Stark shift of 2-fluoropyridine at 30 kV/cm

Treat 2-fluoropyridine (SMILES Fc1ccccn1) as a rigid rotor with principal axes a, b and c, ignoring nuclear spin. Its calculated dipole (B3LYP/def2-SVPD) is 2.8 D along the a axis and 1.86 D along the b axis. With no angular momentum about the field, a state is a function of the field's direction n = (x, y, z) in the frame (a, b, c). In GHz, with its rounded rotational constants, a coupling of 0.5034 per D·kV/cm and L = −i n×∇ on the unit sphere,

H = 5.87 L_x² + 2.68 L_y² + 1.84 L_z² − 42.3x − 28.1y.

Bound its lowest eigenvalue E, and how well 30 kV/cm orients the dipole. All claims are about this model, not about experiment.

Bounds, including derived ones and any figure marked "at least", are rounded outwards (lower ones down, upper ones up), and the field term's minimum is rounded down. Gaps and percentages come from the printed bounds.

The field term alone gives E ≥ −50.7829. To use the kinetic energy, take Barta's bound E ≥ min Hψ/ψ with ψ = exp(k·n). The linear part of this local energy is (4.52k_x − 42.3)x + (7.71k_y − 28.1)y, when k_z = 0, and the rest is −5.87(n×k)_x² − 2.68(n×k)_y² − 1.84(n×k)_z². Cancelling the linear part, with k ≈ (9.36, 3.64, 0), proves E ≥ −313, worse than before. The better choice k = (2.2, 1.2, 0) has

Hψ/ψ ≈ −32.356x − 18.848y − 2.65x² + 9.715xy − 8.906y² − 21.424z².

Add 21.43(x² + y² + z² − 1), which is zero, and complete the squares:

18.78(x + 0.2587y − 0.8614)² + 11.27(y − 0.465)² + 0.006z² − 37.803.

Done in exact fractions, this gives E ≥ −37.81.

From above, k = (2.7, 1.5, 0) has |⟨n⟩| = coth 2|k| − 1/(2|k|) = 0.838128, with |k| = 3.08869, and energy (0.838128/3.08869)(2.26·2.7² + 3.855·1.5² − 42.3·2.7 − 28.1·1.5). Hence E ≤ −35.60.

For a convergent ladder, keep the spherical harmonics up to J, and within the rest replace the field term by its minimum, about −50.7829. That lowers H and leaves only shell J + 1 coupled; higher shells lie above 1.84(J + 2)(J + 3) − 50.7829. At J = 0 the coupled levels solve E = −42.3²/[3(−46.26 − E)] − 28.1²/[3(−43.07 − E)], the rest of shell 1 lies at −42.23, and the bound is the least of all these.

J | lower | Ritz (upper) | gap/|E| | time
0 | −60 | 0 | 168% | 5 ms
1 | −53 | −26 | 76% | 5 ms
2 | −41.9 | −33.8 | 23% | 7 ms
3 | −36.26 | −35.44 | 2.3% | 7 ms
4 | −35.736 | −35.688 | 0.13% | 8 ms
5 | −35.7128 | −35.7107 | 0.0059% | 10 ms
6 | −35.711981 | −35.711922 | 0.00017% | 10 ms
7 | −35.711963 | −35.711961 | 5.6×10⁻⁶% | 10 ms

So the exponentials miss E by 5.9% from below and 0.31% from above, and the ladder passes them at J = 3 and J = 4. Second-order perturbation theory, −(42.3²/4.52 + 28.1²/7.71)/3 = −166, is too low by at least 130. Harmonic libration about the field, with quanta 13.67 and 19.27, gives half their sum less 50.7829, or −34.31, too high by at least 1.4. Taken alone, the dipole along a gives [−29.650, −29.649] and the dipole along b gives [−15.567, −15.566]; their sum is too low by at least 9.5.

E is concave in the field, and its slope against the relative field is −√(42.3² + 28.1²)⟨cos⟩, for the angle between dipole and field. At 29.7 and 30.3 kV/cm it is at least −35.28699 and −36.13736, against at most −35.71196 midway. So (−35.28699 + 35.71196)/0.01 ≤ √(42.3² + 28.1²)⟨cos⟩ ≤ (−35.71196 + 36.13736)/0.01, and for 2-fluoropyridine ⟨cos⟩ lies in [0.83683, 0.83769]. The last Ritz state has ⟨n⟩ = (0.733, 0.41, 0), uncertified, for a dipole along (0.833, 0.553, 0). The next eigenvalue of this H, 4.52 above E without a field, lies in [−19.95376, −19.95371] by the last row's matrices, which is 15.7582 to 15.7583 above it.

Gaps and ratios use the printed bounds unless stated. Intermediate decimals and uncertified values are each rounded from full precision. The comparisons with E use the table's best bounds, which are tighter than the worked exponentials'.